Ground-state bootstrap of a double well coupled to three harmonic modes

On the whole of ℝ⁴, with ħ = 1, H = ½(p_x² + p_y² + p_z² + p_w²) + V and
  V = 0.5(x² − 1)² + 3(y − x²)² + 3z² + 0.25x²z² + 3(w − x)².
Bound the ground energy E₀ on both sides.

Bounds, including derived ones, are rounded outwards (lower ones down, upper ones up). Widths and growth factors come from the printed numbers, and keep two significant digits.

Expanded, V = 3.5x⁴ + 0.25x²z² − 6x²y + 2x² − 6xw + 3y² + 3z² + 3w² + 0.5. The ground state is invariant under z → −z and (x, w) → (−x, −w). The partial derivatives of V are
  V_x = 14x³ + 0.5xz² − 12xy + 4x − 6w
  V_y = −6x² + 6y
  V_z = 0.5x²z + 6z
  V_w = −6x + 6w
Stationarity, ⟨[H, O]⟩ = 0, gives
  O = xp_x: ⟨p_x²⟩ = 14⟨x⁴⟩ + 0.5⟨x²z²⟩ − 12⟨x²y⟩ + 4⟨x²⟩ − 6⟨xw⟩
  O = yp_y: ⟨p_y²⟩ = −6⟨x²y⟩ + 6⟨y²⟩
  O = zp_z: ⟨p_z²⟩ = 0.5⟨x²z²⟩ + 6⟨z²⟩
  O = wp_w: ⟨p_w²⟩ = −6⟨xw⟩ + 6⟨w²⟩
  O = p_y: −6⟨x²⟩ + 6⟨y⟩ = 0
  O = xp_w − wp_x: −14⟨x³w⟩ − 0.5⟨xz²w⟩ + 12⟨xyw⟩ − 6⟨x²⟩ + 2⟨xw⟩ + 6⟨w²⟩ = 0
So E₀ = ⟨ε⟩, with ε = 10.5x⁴ + 0.75x²z² − 15x²y + 4x² − 12xw + 6y² + 6z² + 6w² + 0.5.

Every state has ⟨O†O⟩ ≥ 0, and the ground state also has ⟨O†[H, O]⟩ ≥ 0, as O cannot lower its energy. For O = ∂_x + W, with a polynomial W, these are ⟨P⟩ ≥ 0 and ⟨N⟩ ≥ 0, where
  P = xV_x + W² − W_x, N = ½V_xx − 2WV_x + 0.5|∇W|², and likewise in the other variables.

From below:
  O = ∂_x + 1.8x − 1.6w: P₁ = 14x⁴ + 0.5x²z² − 12x²y + 7.24x² − 11.76xw + 2.56w² − 1.8
  O = ∂_y + 2.4y − 2.4x²: P₂ = 5.76x⁴ − 17.52x²y + 11.76y² − 2.4
  O = ∂_z + 2.4z: P₃ = 0.5x²z² + 11.76z² − 2.4
  O = ∂_w − 1.6x + 1.8w: P₄ = 2.56x² − 11.76xw + 9.24w² − 1.8
  ε − 0.5P₁ − 0.5P₂ − 0.5P₃ − 0.5P₄ = 0.62x⁴ + 0.25x²z² − 0.24x²y − 0.9x² − 0.24xw + 0.12y² + 0.12z² + 0.1w² + 4.7
This equals 4.13 + 0.12z² + 0.25x²z² + Σ vᵀGv, where the positive pivots of G's Gaussian elimination show that it is a sum of squares:
  v = (y, x², 1), G = [0.12, −0.12, 0; −0.12, 0.62, −0.525; 0, −0.525, 0.57], pivots ≈ 0.12, 0.50, 0.019
  v = (w, x), G = [0.1, −0.12; −0.12, 0.15], pivots ≈ 0.10, 0.0060
Hence E₀ ≥ 4.13.

Give weight 1 to x and z and weight 2 to y, w and each momentum. Both conditions, for all O up to a total weight, and stationarity, for products of two such O, form a semidefinite program in the moments. Its least and greatest ⟨H⟩ bound E₀, and its duals are checked exactly. The width between the bounds is relative to the zero-point energy, E₀ − min V ≈ 5.04.

constraints | free moments | lower | upper | width | seconds
⟨V⟩ with position moments only | 11 | 0 | none | — | 0.06
weight 2, without ⟨O†[H, O]⟩ ≥ 0 | 10 | 4.24 | none | — | 0.08
weight 2 (12 operators) | 10 | 4.24 | 6.29 | 0.41 | 0.1
weight 3 (28 operators) | 34 | 5.023 | 5.20 | 0.035 | 0.3
weight 4 (72 operators) | 86 | 5.03780 | 5.03852 | 1.4×10⁻⁴ | 2
weight 5 (144 operators) | 222 | 5.038097 | 5.0381170 | 4.0×10⁻⁶ | 38

Trial states give E₀ ≤ 5.47 (Hartree product) and E₀ ≤ 5.038110 (20 oscillator states a variable). The bootstrap's upper bound passes the first at weight 3.

With constraints left out at weight 4, each bound's distance from the opposite end of the best interval, [5.038097, 5.038110], grows by the factor in brackets:

restriction | lower | upper
momenta appear in no product | 4.994 (×140) | 5.91 (×2100)
no O above weight 2 mixes three variables | 5.03780 (×1.0) | 5.03853 (×1.0)
⟨O†[H, O]⟩ ≥ 0 only to weight 3, stationarity kept | 5.026 (×39) | 5.19 (×360)
⟨O†O⟩ only to weight 3 | 5.0359 (×7.1) | 5.0420 (×9.2)
no O of weight 4 acts on z | 5.03771 (×1.3) | 5.03893 (×2.0)

The same constraints bound other means. The further columns are uncertified.

mean of | certified at weight 4 | a loose optimum at weight 2, without ⟨O†[H, O]⟩ ≥ 0 | Hartree product state
y | [0.3019, 0.3031] | 1.06 | 0.17
x² | [0.3019, 0.3031] | 1.063 | 0.17
y² | [0.34251, 0.34287] | 1.33 | 0.23
z² | [0.20163, 0.20164] | 0.20 | 0.20
w² | [0.3706, 0.3718] | 1.08 | 0.20
x²y² | [0.16683, 0.16769] | not fixed | 0.040
z²w² | [0.07433, 0.07455] | not fixed | 0.041
y²w² | [0.17140, 0.17216] | not fixed | 0.048
x⁴ | [0.23538, 0.23589] | 1.129 | 0.081

The loose optimum has ⟨x⁴⟩/⟨x²⟩² = 1.00, as if |x| took a single value, while the true ratio is in [2.562, 2.589]. The variance of z is at least 0.201, so the dipole sum rule makes its polarizability at least 4 × 0.201² ≥ 0.161. The harmonic approximation min V + ½Σω, with min V ≈ 0 and ω ≈ 0.78, 2.45, 2.55, 6.28, gives 6.03, which is provably too high.